The magnetization curve of the spin-(½, 1) Heisenberg asymmetric sawtooth chain

Each cell n ∈ ℤ has spins aₙ and bₙ of lengths ½ and 1 (ħ = 1), and

H = H₀ − h Sᶻ_total, with H₀ = Σₙ [aₙ·bₙ + 2 bₙ·aₙ₊₁ + 1.5 aₙ·aₙ₊₁].

Bound M, the ground state's Sᶻ per cell, for h ≥ 0.

Bounds on energies, M and h are rounded outwards (lower ones down, upper ones up). Widths come from the printed bounds.

Let e(h) be the ground-state energy per cell. At h = 2, the translates of

K = 0.5 a₁·b₁ + 0.5 a₂·b₂ + 1.5 b₁·a₂ + 0.5 b₂·a₃ + 0.6 a₁·a₂ + 0.9 a₂·a₃ − 0.3 aᶻ₁ − 1.4 aᶻ₂ − 0.3 aᶻ₃ − 1.6 bᶻ₁ − 0.4 bᶻ₂

add up to H. The lowest sectors of K begin at −2.625 for total Sᶻ = −½ (18 states), −3.132 for ½ (18), −3.16802 for 3/2 (12) and −3.109 for 5/2 (5). So e(2) ≥ −3.169.

Below, L ≤ e comes in the same way from clusters of up to seven spins, with the best added operator that cancels between translates. These are separate certificates, which are not printed, and L(2) = −3.13168 improves on the bound from K. A matrix-product state with ⟨H₀⟩ ≤ ε and magnetization m (both rounded safely) gives e ≤ U = ε − hm, rounded up. Reversing all spins shows that M ≥ 0 for h > 0. A ground state at h is a trial state at h′, so (h′ − h)M ≤ U(h) − L(h′), and the best h′ on each side gives the last column. A cluster certificate proves M = 1.5 for h > 6.109.

h | ε | m | U | L | proved M
0 | −2.13156 | 0.5 | −2.13156 | −2.13177 | within ±0.51
0.5 | −2.13156 | 0.5 | −2.38156 | −2.38169 | 0.49958 to 0.50008
1 | −2.13156 | 0.5 | −2.63156 | −2.63168 | 0.49979 to 0.50012
1.5 | −2.13156 | 0.5 | −2.88156 | −2.88168 | 0.49987 to 0.50024
2 | −2.13156 | 0.5 | −3.13156 | −3.13168 | 0.49 to 0.63
2.5 | −1.475 | 0.7805 | −3.4262 | −3.443 | 0.58 to 0.93
3 | −1.0965 | 0.9202 | −3.8571 | −3.888 | 0.82 to 1.03
3.5 | −0.8361 | 1 | −4.3361 | −4.386 | 0.89 to 1.07
4 | −0.7839 | 1.0132 | −4.8367 | −4.889 | 0.94 to 1.11
4.5 | −0.5459 | 1.0691 | −5.3568 | −5.397 | 0.97 to 1.17
5 | −0.2379 | 1.1338 | −5.9069 | −5.94 | 1.01 to 1.25
5.5 | 0.2032 | 1.2176 | −6.4936 | −6.529 | 1.10 to 1.32
6 | 1.0817 | 1.3693 | −7.1341 | −7.153 | 1.21 to 1.49
6.5 | 1.875 | 1.5 | −7.875 | −7.875 | 1.5

The trial energy −2.13156 − 0.5h exceeds L(0) by at most 0.00021 and L(2) by at most 0.00012, so 0.5 − 0.00021/h ≤ M ≤ 0.5 + 0.00012/(2 − h) in between. For 0.5 ≤ h ≤ 1.5, this keeps M within 0.49958 to 0.50024, where 1/2 is 1/3 of saturation. The trial state at h = 0 has, averaged over n, ⟨aᶻₙ⟩ = −0.202, ⟨bᶻₙ⟩ = 0.702, ⟨aₙ·bₙ⟩ = −0.287, ⟨bₙ·aₙ₊₁⟩ = −0.962 and ⟨aₙ·aₙ₊₁⟩ = 0.053.

At h = 1, the rows 0 and 2 give (−2.13177 + 2.63156)/1 ≤ M ≤ (−2.63156 + 3.13168)/1. That interval depends on the cluster (a run of sites in the order a₁, b₁, a₂, …) as follows. The row a₁…a₃ beats the −3.169 of K on the same cluster, because K has only simple weights and no other added operator.

best of up to three clusters of each length, by the sum of both L | L(0) | L(2) | M(1) | width, as a part of saturation | time
a₁b₁a₂ | −2.62501 | −3.222 | 0.006 to 0.60 | 40% | 0.07 s
b₁…a₃ | −2.171 | −3.18 | 0.460 to 0.549 | 5.9% | 0.1 s
a₁…a₃ | −2.1343 | −3.1344 | 0.4972 to 0.5029 | 0.38% | 0.2 s
b₁…a₄ | −2.13219 | −3.13189 | 0.49937 to 0.50033 | 0.064% | 0.4 s
first table (up to 7 spins) | −2.13177 | −3.13168 | 0.49979 to 0.50012 | 0.022% | 3 s

The rounded table can't prove an exactly flat plateau, but it limits how wide one can be. A state of magnetization M has ⟨H₀⟩ ≥ L + hM for every row of the first table. To be a ground state it must lie at or below every trial energy, which is possible only between the fields listed here for chosen values of M.

M | ⟨H₀⟩ ≥ | lowest h | highest h
0 | −2.13177 | 0 | (−2.13156 + 2.13177)/0.5 ≤ 0.01
1/2 | −2.13168 | 0 | (−1.475 + 2.13168)/(0.7805 − 0.5) ≤ 2.35
1 | −0.886 | (−0.886 + 1.475)/(1 − 0.7805) ≥ 2.68 | (−0.2379 + 0.886)/(1.1338 − 1) ≤ 4.85